Weighted clusters for the spin-1/2 Heisenberg model on the frustrated bilayer anisotropic triangular lattice, J = (0.5, 0.8, 1, 1, 0.8)

Spins 1/2 sit on the infinite frustrated bilayer anisotropic triangular lattice. Its 2D cell has two sites (A1, A2), and A1(0,1) is A1 shifted by (0,1) cells. Each cell's 13 bonds form five symmetry classes:
class 1, J₁ = 0.5: A1–A1(0,1), A1–A1(1,−1), A2–A2(0,1), A2–A2(1,−1) (in a layer, making separate nets)
class 2, J₂ = 0.8: A1–A1(1,0), A2–A2(1,0) (in a layer, making chains)
class 3, J₃ = 1: A1–A2 (rungs, making dimers)
class 4, J₄ = 1: A1–A2(0,1), A1–A2(0,−1), A1–A2(1,−1), A1–A2(−1,1) (diagonals between the layers, making separate nets)
class 5, J₅ = 0.8: A1–A2(1,0), A1–A2(−1,0) (diagonals between the layers, making chains)
H = Σ J Sᵢ·Sⱼ counts each bond once, with ħ = 1. Bound the ground-state energy per site, e.

Bounds are rounded outwards (lower ones down, upper ones up). Gaps and percentages come from the printed numbers.

Let c₁, c₂, c₃, c₄, c₅ be the means of ⟨S·S⟩ over each class. Then e = c₁ + 0.8 c₂ + 0.5 c₃ + 2c₄ + 0.8 c₅. Adding angular momenta shows c₂ + 2c₄ ≥ −3/4 on a triangle (A1, A1(1,0), A2(0,1)), 2c₁ + 2c₂ + 2c₃ + 2c₄ + 2c₅ ≥ −3/2 on a 5-site simplex (A1, A2, A1(1,0), A2(1,0), A2(0,1)), 2c₁ + c₂ + c₃ + 3c₄ + 2c₅ ≥ −7/4 on a triangular bipyramid (A1, A2, A2(1,−1), A1(1,0), A1(0,−1)), 2c₁ + c₂ + c₃ + 4c₄ + c₅ ≥ −7/4 on a triangular bipyramid (A1, A2, A1(1,0), A2(0,1), A2(1,−1)) and 5c₁ + 3c₂ + 2c₃ + 5c₄ + 3c₅ ≥ −3 on a complete multipartite graph of 1 + 1 + 1 + 1 + 3 sites (A1(1,0), A1(0,1), A2(1,0), A2(0,1), A1, A2, A1(1,1)). Multiplying by 9/35, 3/140, 9/35, 4/35 and 3/70 and summing gives e ≥ −1.0036.

Any state bounds e from above. These repeat a unit along the given cell vectors, perhaps with commuting or disjoint gates on top, so that interval arithmetic can evaluate them on the infinite lattice.
optimized unit | repeated by | e ≤
six unentangled spins | (1,1) (1,−2) | −0.45 + 10⁻⁶
six spins with 39 commuting gates exp(−iθSᶻSᶻ), one a bond, in local axes | (1,1) (1,−2) | −0.5619
one 16-site cluster | (3,−2) (1,2) | −0.5364
one 16-site cluster joined by four 4-site gates | (3,−2) (1,2) | −0.5707

For Anderson's cluster bound, spread one cell's total couplings, 2 for c₁, 1.6 for c₂, 1 for c₃, 4 for c₄ and 1.6 for c₅, over the matching terms in a cluster, to make an operator W. Averaged over its symmetry copies, ⟨W⟩ = 2e in the ground state, so e ≥ λ/2 for its lowest eigenvalue λ. The weights can be tuned, and other terms added with weights that cancel over equivalent places, since neither changes that average. These are six of 50 clusters tried with tuned weights, each the best trade-off of bound and simplicity in its size range, except IV, picked as a weaker contrast:
I, a tetrahedron with two of its 20 neighbours: A1, A2, A1(0,1), A2(1,0), A1(1,0), A1(−1,1)
II, a 5-site simplex with three of its 19 neighbours: A1, A2, A1(0,1), A2(1,0), A2(0,1), A1(1,0), A2(−1,1), A2(1,−1)
III, a triangle with eight of its 17 neighbours: A1, A2, A2(1,0), A1(1,0), A2(−1,0), A2(0,1), A2(1,−1), A1(0,1), A1(1,−1), A2(0,−1), A2(−1,1)
IV, a tetrahedron with eight of its 16 neighbours: A1, A2, A1(1,0), A2(1,0), A1(0,1), A2(0,1), A1(1,−1), A2(1,−1), A1(−1,0), A2(−1,0), A1(2,0), A2(2,0)
V, a 6-site simplex with seven of its 18 neighbours: A1, A2, A1(1,0), A1(0,1), A2(1,0), A2(0,1), A1(1,−1), A1(1,1), A1(−1,1), A2(1,1), A2(−1,1), A1(0,2), A1(−1,2)
VI, A1 with its 13 neighbours and two further sites: A1, A2, A1(1,0), A1(−1,0), A2(1,0), A2(−1,0), A1(0,1), A1(0,−1), A1(1,−1), A1(−1,1), A1(1,−2), A1(−1,2), A2(0,1), A2(0,−1), A2(1,−1), A2(−1,1)

The table has certified lower bounds on e, with the number of free weights in brackets. The gap is from a row's best bound to the best trial state's energy, relative to that energy's magnitude, 0.5707.
cluster | sites | bonds by class | equal weights | tuned weights | added pair terms | added four-site terms | gap | seconds
I | 6 | 3+3+2+3+2 | −1.2971 | −0.9719 (8) | none free | −0.9659 (15) | 69% | 0.1
II | 8 | 7+3+3+7+3 | −0.9690 | −0.8303 (18) | none free | −0.8109 (109) | 42% | 0.7
III | 11 | 12+5+4+10+5 | −0.9385 | −0.7390 (17) | −0.7379 (21) | not run | 29% | 2
IV | 12 | 8+6+6+8+6 | −1.1337 | −0.8322 (4) | none free | −0.8221 (14) | 44% | 2
V | 13 | 14+7+5+14+6 | −0.8283 | −0.7034 (20) | −0.6965 (29) | not run | 22% | 4
VI | 16 | 20+8+7+20+8 | −0.7875 | −0.6811 (15) | −0.6716 (24) | not run | 18% | 36
On VI, tuned weights close 49% of the gap from −0.7875 and added pair terms 4.4%. The 11 sites of III beat the 12 of IV by 0.0842.

Number the sites of IV from 1 to 12. Each row's terms share its weight evenly.
for | terms | equal weight | mean in a ground state of that W | tuned weight
c₁ | 1–5, 1–7, 2–6, 2–8, 3–5, 3–7, 4–6, 4–8 | 2 | −0.232 | 2
c₂ | 1–3, 2–4 | 8/15 | 0.209 | 1.6
c₂ | 1–9, 2–10, 3–11, 4–12 | 16/15 | −0.309 | 0
c₃ | 1–2, 3–4 | 1/3 | 0.214 | 0.96
c₃ | 5–6, 7–8 | 1/3 | 0.213 | 0.02
c₃ | 9–10, 11–12 | 1/3 | 0.250 | 0.02
c₄ | 1–6, 1–8, 2–5, 2–7, 3–6, 3–8, 4–5, 4–7 | 4 | −0.394 | 4
c₅ | 1–4, 2–3 | 8/15 | 0.174 | 1.29
c₅ | 1–10, 2–9, 3–12, 4–11 | 16/15 | −0.309 | 0.31
Equal weights let c₂ be −0.309 on 1–9 but 0.209 on the equivalent 1–3. Tuning gives these two terms the weights 0 and 0.80, and both means become −0.043 in a mixture of the tuned W's lowest states. For total Sᶻ = 0, 1, 2, 3, 4, W's lowest levels are −1.6645, −1.6645, −1.6645, −1.6523, −1.2362, and no other sector goes below the least of them. With these rounded weights, interval Cholesky factorization proves W ≥ −1.6645, so e ≥ −0.8323. The table's −0.8322 comes from a separate certificate, with the weights tuned to seven decimals.

The best lower bound is the table's entry for VI with added pair terms, whose certificate isn't printed. So −0.6716 ≤ e ≤ −0.5707, which is 0.1207 to 0.2216 below the unentangled state's −0.45. Diagonalizing 20 sites with periods (4,−2) (1,2) gives an uncertified −0.6301.
uncertified mean | optimum of cluster VI | best trial state | difference × coefficient in e
c₁ | −0.0255 | 0.1811 | 0.2066
c₂ | −0.0683 | 0.1831 | 0.2011
c₃ | 0.0926 | −0.2687 | −0.1807
c₄ | −0.2360 | −0.3024 | −0.1328
c₅ | −0.2071 | −0.1989 | 0.0066
The last column adds up to 0.1008, which differs from cluster VI's gap of 0.1009 owing to rounding.

Retuning cluster V, without added terms, at other values of J₄ gives these bounds, beside some of its uncertified means:
J₄ | e ≥ | c₄
0.25 | −0.5196 | −0.05
0.5 | −0.5570 | −0.10
0.75 | −0.6145 | −0.14
1.25 | −0.8410 | −0.31
1.5 | −1.0011 | −0.33
2 | −1.3432 | −0.35
Used as a trial state at another J₄, the original ground state has energy e + (2c₄)(J₄ − 1), which can't be below that row's bound. Since e ≤ −0.5707, J₄ = 2 gives c₄ ≥ (−1.3432 + 0.5707)/2 ≥ −0.387 and J₄ = 0.25 gives c₄ ≤ (−0.5196 + 0.5707)/(−1.5) ≤ −0.034.